Does a stack of three dielectric layers reflect at every angle up to 45°?

An infinite stack of period 1 has thicknesses d = 0.4, 0.5 and 0.1 and permittivities ε = 2, 20 and 12.5. Let ν be the period over the vacuum wavelength, and λ = (2πν)². Light that has angle θ in vacuum obeys −(p u′)′ = λ w u, with p = 1 and w = ε − sin²θ for TE waves, or p = 1/ε and w = 1 − sin²θ/ε for TM waves. The first gap runs from ν₁ to ν₂. Is any frequency in it for both polarizations and all θ ≤ 45°?

Bounds are rounded outwards (lower ones down, upper ones up). Percentages come from the printed numbers.

As θ grows w falls, so by min–max every edge rises, and only ν₂ at 0° and ν₁ at 45° matter. At 0° the two polarizations have the same bands, so start there with TE. The edges are the two lowest antiperiodic eigenvalues λⱼ = 1/xⱼ, and by Hadamard's theorem the period's transfer matrix has (2 + tr T)/4 = Π(1 − λxⱼ). A layer with r = d/p, m = wd and φ² = λrm multiplies (u, pu′) by [[cos φ, r sin φ/φ], [−λm sin φ/φ, cos φ]]. The running product T is a power series with exact rational coefficients, shown here cut short and rounded:

through layer | r | m | T₁₁ | T₁₂ | T₂₁ | T₂₂
1 | 0.4 | 0.8 | 1 − 0.16λ + 0.0042667λ² | 0.4 − 0.021333λ | −0.8λ + 0.042667λ² | 1 − 0.16λ + 0.0042667λ²
2 | 0.5 | 10 | 1 − 3.06λ + 1.8006λ² | 0.9 − 1.518λ | −10.8λ + 11.976λ² | 1 − 6.66λ + 4.9926λ²
3 | 0.1 | 1.25 | 1 − 4.2025λ + 3.2126λ² | 1 − 2.2423λ | −12.05λ + 16.502λ² | 1 − 7.8475λ + 7.3304λ²

The full, unrounded product has
(2 + tr T)/4 ≈ 1 − 3.0125 λ + 2.635760 λ² − 0.8894426 λ³ + 0.1589303 λ⁴ − 0.01760192 λ⁵ + …

The xⱼ are the Green's operator's eigenvalues, all positive, and Newton's identities give its traces sₙ = Σ xⱼⁿ:
s₁ = Σr Σm/4 = 1×12.05/4 = 3.0125
s₂ ≈ 3.0125 s₁ − 2.635760 × 2 ≈ 3.803636
s₃ ≈ 3.0125 s₂ − 2.635760 s₁ + 0.8894426 × 3 ≈ 6.186554
s₄ ≈ 3.0125 s₃ − 2.635760 s₂ + 0.8894426 s₁ − 0.1589303 × 4 ≈ 10.65525
s₅ ≈ 3.0125 s₄ − 2.635760 s₃ + 0.8894426 s₂ − 0.1589303 s₁ + 0.01760192 × 5 ≈ 18.78502

Since x₁ ≤ s₁, ν₁ ≥ 0.0916 (Lyapunov, Krein). The ratio sₙ/sₙ₋₁ bounds x₁ from below, being a weighted mean of the xⱼ. Likewise the roots of (s₃ − xs₂)(s₅ − xs₄) = (s₄ − xs₃)² are Ritz values, and bound x₁ and x₂ from below. From these s₂ to s₅, x² − 2.45300x + 1.18843 ≈ 0, so x₁ ≥ 1.7885 and x₂ ≥ 0.664. Each leaves less of s₅ for the other: x₁⁵ + x₂⁵ ≤ s₅, with x₂ ≤ x₁, gives x₁ ≤ 1.7955 and x₂ ≤ 0.866. The exact traces confirm all four. Without rounding, in terms of ν = 1/(2π√x), and ending at other traces, against a true gap of about 0.06546 (uncertified, from the roots of 2 + tr T):

last trace | ν₁ | ν₂ | share of the gap proved
1 | ≥ 0.0916 | ≥ 0.129 | none
2 | [0.113, 0.142] | ≥ 0.135 | none
3 | [0.1174, 0.1248] | ≥ 0.143 | 27.8%
4 | [0.1184, 0.1205] | [0.152, 0.286] | 48.1%
5 | [0.11877, 0.11901] | [0.171, 0.196] | 79.4%
6 | [0.118838, 0.118855] | [0.1813, 0.1859] | 95.4%
7 | [0.1188431, 0.1188443] | [0.18378, 0.18456] | 99.2%
8 | [0.1188434, 0.1188436] | [0.18421, 0.18435] | 99.9%
9 | [0.1188435, 0.1188436] | [0.184289, 0.184312] | 99.98%

For TM at 45°:

through layer | r | m | T₁₁ | T₁₂ | T₂₁ | T₂₂
1 | 0.8 | 0.3 | 1 − 0.12λ + 0.0024λ² | 0.8 − 0.032λ | −0.3λ + 0.012λ² | 1 − 0.12λ + 0.0024λ²
2 | 10 | 0.4875 | 1 − 5.5575λ + 3.8426λ² | 10.8 − 11.307λ | −0.7875λ + 1.1978λ² | 1 − 2.9475λ + 1.6176λ²
3 | 1.25 | 0.096 | 1 − 6.6019λ + 5.6937λ² | 12.05 − 15.664λ | −0.8835λ + 1.7805λ² | 1 − 4.0443λ + 2.9013λ²

The full, unrounded product has
(2 + tr T)/4 ≈ 1 − 2.66154375 λ + 2.148736 λ² − 0.6745670 λ³ + 0.1123106 λ⁴ − 0.01158999 λ⁵ + …

s₁ = Σr Σm/4 = 12.05×0.8835/4 = 2.66154375
s₂ ≈ 2.66154375 s₁ − 2.148736 × 2 ≈ 2.786343
s₃ ≈ 2.66154375 s₂ − 2.148736 s₁ + 0.6745670 × 3 ≈ 3.720720
s₄ ≈ 2.66154375 s₃ − 2.148736 s₂ + 0.6745670 s₁ − 0.1123106 × 4 ≈ 5.261891
s₅ ≈ 2.66154375 s₄ − 2.148736 s₃ + 0.6745670 s₂ − 0.1123106 s₁ + 0.01158999 × 5 ≈ 7.648514

From these s₂ to s₅, x² − 2.11986x + 0.942283 ≈ 0, so x₁ ≥ 1.4855 and x₂ ≥ 0.634. Then x₁ ≤ 1.4982 and x₂ ≤ 0.839. The exact traces confirm all four. Without rounding, in terms of ν = 1/(2π√x), and ending at other traces, against a true gap of about 0.056616:

last trace | ν₁ | ν₂ | share of the gap proved
1 | ≥ 0.0975 | ≥ 0.137 | none
2 | [0.123, 0.156] | ≥ 0.146 | none
3 | [0.1278, 0.1378] | ≥ 0.151 | 23.3%
4 | [0.1293, 0.1330] | [0.158, 0.309] | 44.2%
5 | [0.13003, 0.13058] | [0.173, 0.200] | 74.9%
6 | [0.130187, 0.130234] | [0.1838, 0.1887] | 94.6%
7 | [0.1302019, 0.1302054] | [0.18632, 0.18709] | 99.1%
8 | [0.1302030, 0.1302033] | [0.18673, 0.18687] | 99.8%
9 | [0.1302030, 0.1302032] | [0.186806, 0.186826] | 99.98%

So ν₁ at 45° lies in [0.1302030, 0.1302032] for TM, and nine traces likewise put it in [0.12054, 0.12055] for TE, against [0.184289, 0.184312] for ν₂ at 0°. Hence 0.1302032 < ν < 0.184289 is in the gap throughout, which is 83% of the gap proved at 0°.